Seven strictly correlated electrons in a Gaussian dot with a Gaussian core

In the continuous plane, seven electrons have a density ρ that is the sum of a part ∝ exp(−r²), holding 0.5, and a part ∝ exp(−r²/9), holding 6.5. Pairs at distance d repel with w = 1/d. V is the least mean repulsion of any plan, a joint distribution of the 7 positions with density ρ.

Bounds on V and on integrals are rounded outwards (lower ones down, upper ones up), and percentages come from the printed numbers unless stated otherwise. The tangent's constant term is rounded down.

For a closed-form bound, project each position stereographically to a unit vector X in three dimensions, with r = 2 on the equator. Then 1/d = cc′/|X − X′| for c² = 4/(4 + r²). By its tangent in |X − X′|² near 1.55², 1/|X − X′| is at least 0.6991 + 0.2685 X·X′. The pair sums are squares of Σc and ΣcX less self-terms, and a mean square is at least the squared mean. With ∫ρc ≥ 4.594, ∫ρc² ≤ 3.267 and |∫ρcX| ≥ 0.35, this gives V ≥ ½[0.6991(4.594² − 3.267) + 0.2685(0.35² − 3.267)] ≥ 5.81.

Upper bounds. The mean number N(r) within r is 1, 2, … at r = 1.00, 1.56, 2.09, 2.64, 3.26, 4.10. Cut ρ into 1400 thin annuli of equal weight, deal them into 200 equally likely configurations, optimize each one's angles and rotate it at random. Placing electrons at N(r) = t, 1 + t, 2 + t, … for 0 < t < 1 gives V ≤ 6.1757, the zigzag t, 2 − t, 2 + t, 4 − t, 4 + t, … gives 6.1328, and annealing the deal gives 6.1220 (4 s).

Lower bounds. Suppose w ≥ g = u(r) + u(r′) + Σ_{l≤L} K_l(r, r′) cos lθ at all radii and mutual angles θ, where each kernel K_l is positive semidefinite. Summed over all pairs and self-pairs, its term is a sum of squared multipole moments, which average at least those of ρ (zero for l > 0). So V ≥ 6∫ρu + ½∬ρρK₀ − ½Σ∫ρK_l(r, r). A semidefinite program finds g in 18 radial splines, and interval arithmetic checks it everywhere, lowering it slightly where needed. Gaps to the best plan are relative to its repulsion:
L | unknowns | V ≥ | gap | time | g at r = r′ = 2.4
0 | 171 | 4.8192 | 21% | 5 s | 0.208
1 | 342 | 5.8395 | 4.6% | 7 s | 0.291 + 0.108 cos θ
2 | 513 | 6.0701 | 0.85% | 8 s | 0.334 + 0.168 cos θ + 0.042 cos 2θ
3 | 684 | 6.1101 | 0.19% | 7 s | 0.356 + 0.199 cos θ + 0.064 cos 2θ + 0.014 cos 3θ
4 | 855 | 6.1104 | 0.19% | 10 s | 0.357 + 0.200 cos θ + 0.065 cos 2θ + 0.015 cos 3θ
Terms of g under 0.0005 in size are left out.

So 6.1104 ≤ V ≤ 6.1220. What follows is uncertified. In the best plan, multipole fluctuations account for 4% of the unrounded gap (l = 0), 37% (l = 1) and 3% (l = 2). The rest is any other l, w − g on the plan's pairs, and discretization.

The bound's derivative approximates the Kantorovich potential v = δV/δρ; a trap −v would balance the repulsion. The last three columns are averages over the best plan, for an electron at r and for the count within r:
r | N(r) | ρ | v − v(5.6) | r² × outward force | distance to nearest neighbour | count's variance
0.41 | 0.20 | 0.36 | 1.78 | 0.04 | 1.9 | 0.16
0.74 | 0.59 | 0.31 | 1.69 | 0.18 | 2.0 | 0.24
1.1 | 1.17 | 0.25 | 1.56 | 0.52 | 1.9 | 0.14
1.5 | 1.89 | 0.20 | 1.38 | 1.10 | 1.9 | 0.25
1.8 | 2.45 | 0.17 | 1.24 | 1.61 | 2.0 | 0.40
2.2 | 3.20 | 0.14 | 1.04 | 2.30 | 2.2 | 0.16
2.5 | 3.75 | 0.12 | 0.907 | 2.79 | 2.4 | 0.22
2.9 | 4.45 | 0.090 | 0.738 | 3.36 | 2.6 | 0.65
3.3 | 5.06 | 0.069 | 0.586 | 3.83 | 2.8 | 0.77
3.9 | 5.80 | 0.042 | 0.389 | 4.41 | 3.1 | 0.16
4.6 | 6.38 | 0.022 | 0.203 | 4.94 | 3.6 | 0.24
5.6 | 6.80 | 0.0071 | 0 | 5.49 | 4.3 | 0.16

How closely the rounded series for g follow w at r = r′ = 2.4:
θ | w | L = 1 | L = 2 | L = 4
15° | 1.596 | 0.395 | 0.533 | 0.617
30° | 0.805 | 0.385 | 0.500 | 0.563
45° | 0.544 | 0.367 | 0.453 | 0.488
60° | 0.417 | 0.345 | 0.397 | 0.410
75° | 0.342 | 0.319 | 0.341 | 0.342
90° | 0.295 | 0.291 | 0.292 | 0.292
105° | 0.263 | 0.263 | 0.254 | 0.260
120° | 0.241 | 0.237 | 0.229 | 0.240
150° | 0.216 | 0.197 | 0.210 | 0.216
180° | 0.208 | 0.183 | 0.208 | 0.207

Each program's dual is a relaxed pair distribution. In any plan 7 + 2⟨Σ_{i<j} cos lθ⟩ is a mean square, but these distributions need to keep it nonnegative only for l ≤ L:
l | L = 1 | L = 2 | L = 4 | plan
1 | 0.5 | 0.05 | 0.05 | 0.04
2 | −29 | 2.3 | 1.9 | 2.5
3 | 23 | −15 | 1.7 | 0.5
4 | 31 | 28 | 1.2 | 5
5 | −13 | 0.6 | 24 | 20
6 | −3 | 16 | −1.1 | 5

Some of the plan's configurations, as radii and angles from the outermost, with their repulsion before rounding:
6.1 at 0°, 2.7 at 113°, 2.7 at 254°, 2.6 at 183°, 1.8 at 45°, 1.7 at 322°, 0.29 at 178°: repulsion 6.15
5.2 at 0°, 3.1 at 168°, 3.0 at 240°, 2.5 at 98°, 1.7 at 304°, 1.4 at 30°, 0.51 at 183°: repulsion 6.18
4.8 at 0°, 3.4 at 150°, 3.3 at 224°, 2.2 at 84°, 1.9 at 288°, 1.2 at 9°, 0.67 at 181°: repulsion 6.14
4.5 at 0°, 3.8 at 161°, 3.4 at 237°, 2.4 at 94°, 1.7 at 296°, 1.2 at 25°, 0.81 at 182°: repulsion 6.11
4.2 at 0°, 4.0 at 160°, 3.6 at 239°, 2.4 at 94°, 1.6 at 294°, 1.1 at 27°, 0.94 at 182°: repulsion 6.07